The hyperfine ground state of an organic radical with 17 nuclei

A spin 1/2, S₁, has H = Σ A S₁·I (model values, MHz) with 1 × ³¹P (I = 1/2, A = 60), 3 × ¹H (I = 1/2, A = 40), 1 × ¹H (I = 1/2, A = 20), 2 × ²H (I = 1, A = 6), 3 × ¹H (I = 1/2, A = −2), 1 × ¹⁹F (I = 1/2, A = −8) and 6 × ¹H (I = 1/2, A = −10). Bound the lowest energy E₀.

Bounds are rounded outwards (lower ones down, upper ones up), term by term in the sums for δ. Errors come from the printed bounds.

E₀ is at least the sum of the minima of H's parts, and for spins a ≤ b a dot product lies between −a(b+1) and ab. Nucleus by nucleus, E₀ ≥ −60×(1/2)×(1/2 + 1) − 3×40×(1/2)×(1/2 + 1) − 20×(1/2)×(1/2 + 1) − 2×6×(1/2)×(1 + 1) − 3×2×(1/2)×(1/2) − 8×(1/2)×(1/2) − 6×10×(1/2)×(1/2) = −180.5.

Call the groups' total spins S₂ to S₈. A star of bonds has no sign problem, so by Perron–Frobenius the ground state has each at its largest size, K = 1/2 for S₂, 3×1/2 = 3/2 for S₃, 1/2 for S₄, 2×1 = 2 for S₅, 3×1/2 = 3/2 for S₆, 1/2 for S₇ and 6×1/2 = 3 for S₈. Lieb–Mattis gives its total spin, S = |1/2 + 3/2 + 1/2 + 2 − 3/2 − 1/2 − 3 − 1/2| = 1. The collinear state gives E₀ ≤ −(1/2)×(60×1/2 + 40×3/2 + 20×1/2 + 6×2 + 2×3/2 + 8×1/2 + 10×3) = −74.5, and group by group E₀ ≥ −60×(1/2)×(1/2 + 1) − 40×(1/2)×(3/2 + 1) − 20×(1/2)×(1/2 + 1) − 6×(1/2)×(2 + 1) − 2×(1/2)×(3/2) − 8×(1/2)×(1/2) − 10×(1/2)×3 = −137.5.

Slice the couplings into nested layers, each with one coupling to a sum of spins S(…):
  20 S₁·S₂ ≥ −20×(1/2)×(1/2 + 1) = −15
  20 S₁·S(2,3) ≥ −20×(1/2)×(2 + 1) = −30
  14 S₁·S(2,3,4) ≥ −14×(1/2)×(5/2 + 1) = −24.5
  6 S₁·S(2,3,4,5) ≥ −6×(1/2)×(9/2 + 1) = −16.5
  −2 S₁·S₆ ≥ −2×(1/2)×(3/2) = −1.5
  −8 S₁·S₇ ≥ −8×(1/2)×(1/2) = −2
  −10 S₁·S₈ ≥ −10×(1/2)×3 = −15
So E₀ ≥ −104.5.

The negative couplings give at least −18.5, and the positive ones can be treated better. For spin 1/2 and A > 0 the ground state has every group up and the central spin down, mixed with single flip-flops. Its energy is −ΣAK/2 − δ, where the secular equation reads δ = Σ A²K/(2ΣAK + 2δ − A). Here 2ΣAK = 224 and A²K = 60²×1/2 = 1800, 40²×3/2 = 2400, 20²×1/2 = 200, 6²×2 = 72. The right side falls with δ, so upper and lower bounds alternate, starting from half the largest A:
  δ ≤ 30 gives δ ≥ 1800/224 + 2400/244 + 200/264 + 72/278 ≥ 8.03 + 9.83 + 0.75 + 0.25 = 18.86
  δ ≥ 18.86 gives δ ≤ 1800/201.72 + 2400/221.72 + 200/241.72 + 72/255.72 ≤ 8.93 + 10.83 + 0.83 + 0.29 = 20.88
  δ ≤ 20.88 gives δ ≥ 1800/205.76 + 2400/225.76 + 200/245.76 + 72/259.76 ≥ 8.748 + 10.63 + 0.813 + 0.277 = 20.468
  δ ≥ 20.468 gives δ ≤ 1800/204.936 + 2400/224.936 + 200/244.936 + 72/258.936 ≤ 8.784 + 10.67 + 0.817 + 0.279 = 20.55
So E₀ ≥ −18.5 − (224/4 + 20.55) = −95.05.

From above, couple spins of sizes a and b to c (a ⊗ b → c), step by step. In a coupled state Sᵢ acts as gᵢS(X) (projection theorem), with g = 1 at first. Joining X to Y adds the energy G times the product S(X)·S(Y), where G = Σ A gᵢgⱼ over the bonds between them:
  Align S(2,3,4) to 5/2: g = 1/5 for spin 1/2 and 3/5 for spin 3/2.
  Align S(7,8) to 7/2: g = 1/7 for spin 1/2 and 6/7 for spin 3.
  S₁ with S(2,3,4), 1/2 ⊗ 5/2 → 2: product (6 − 0.75 − 8.75)/2 = −1.75, G = 60×(1/5) + 40×(3/5) + 20×(1/5) = 40, energy −70; g scales by (0.75 − 1.75)/6 = −1/6 and 7/6.
  S(1,2,3,4) with S₅, 2 ⊗ 2 → 4: product (20 − 6 − 6)/2 = 4, G = 6×(−1/6) = −1, energy −4; g scales by 1/2 and 1/2.
  S(1…5) with S(7,8), 4 ⊗ 7/2 → 1/2: product (0.75 − 20 − 15.75)/2 = −17.5, G = −8×(−1/12)×(1/7) − 10×(−1/12)×(6/7) = 17/21, energy −85/6; g scales by (20 − 17.5)/0.75 = 10/3 and −7/3.
  S(1…5,7,8) with S₆, 1/2 ⊗ 3/2 → 1: product (2 − 0.75 − 3.75)/2 = −1.25, G = −2×(−5/18) = 5/9, energy −25/36.
So E₀ ≤ −70 − 4 − 85/6 − 25/36 = −3199/36, with S = 1.

Diagonalizing 1058 states certifies −92.688 ≤ E₀ ≤ −92.687 MHz. Measured from the upper end, and relative to the 18.187 that it gains below the collinear state, the errors are 483% for nuclei, 246% for groups, 65% for layers, 13% for δ and 21% for the coupled state. At total Sᶻ = 1, ⟨Sᶻ⟩ ≈ 0.180 for S₁, −0.202 for S₂, −0.643 for S₃, −0.223 for S₄, −0.939 for S₅, 1.108 for S₆, 0.254 for S₇ and 1.466 for S₈, which add up to it apart from rounding.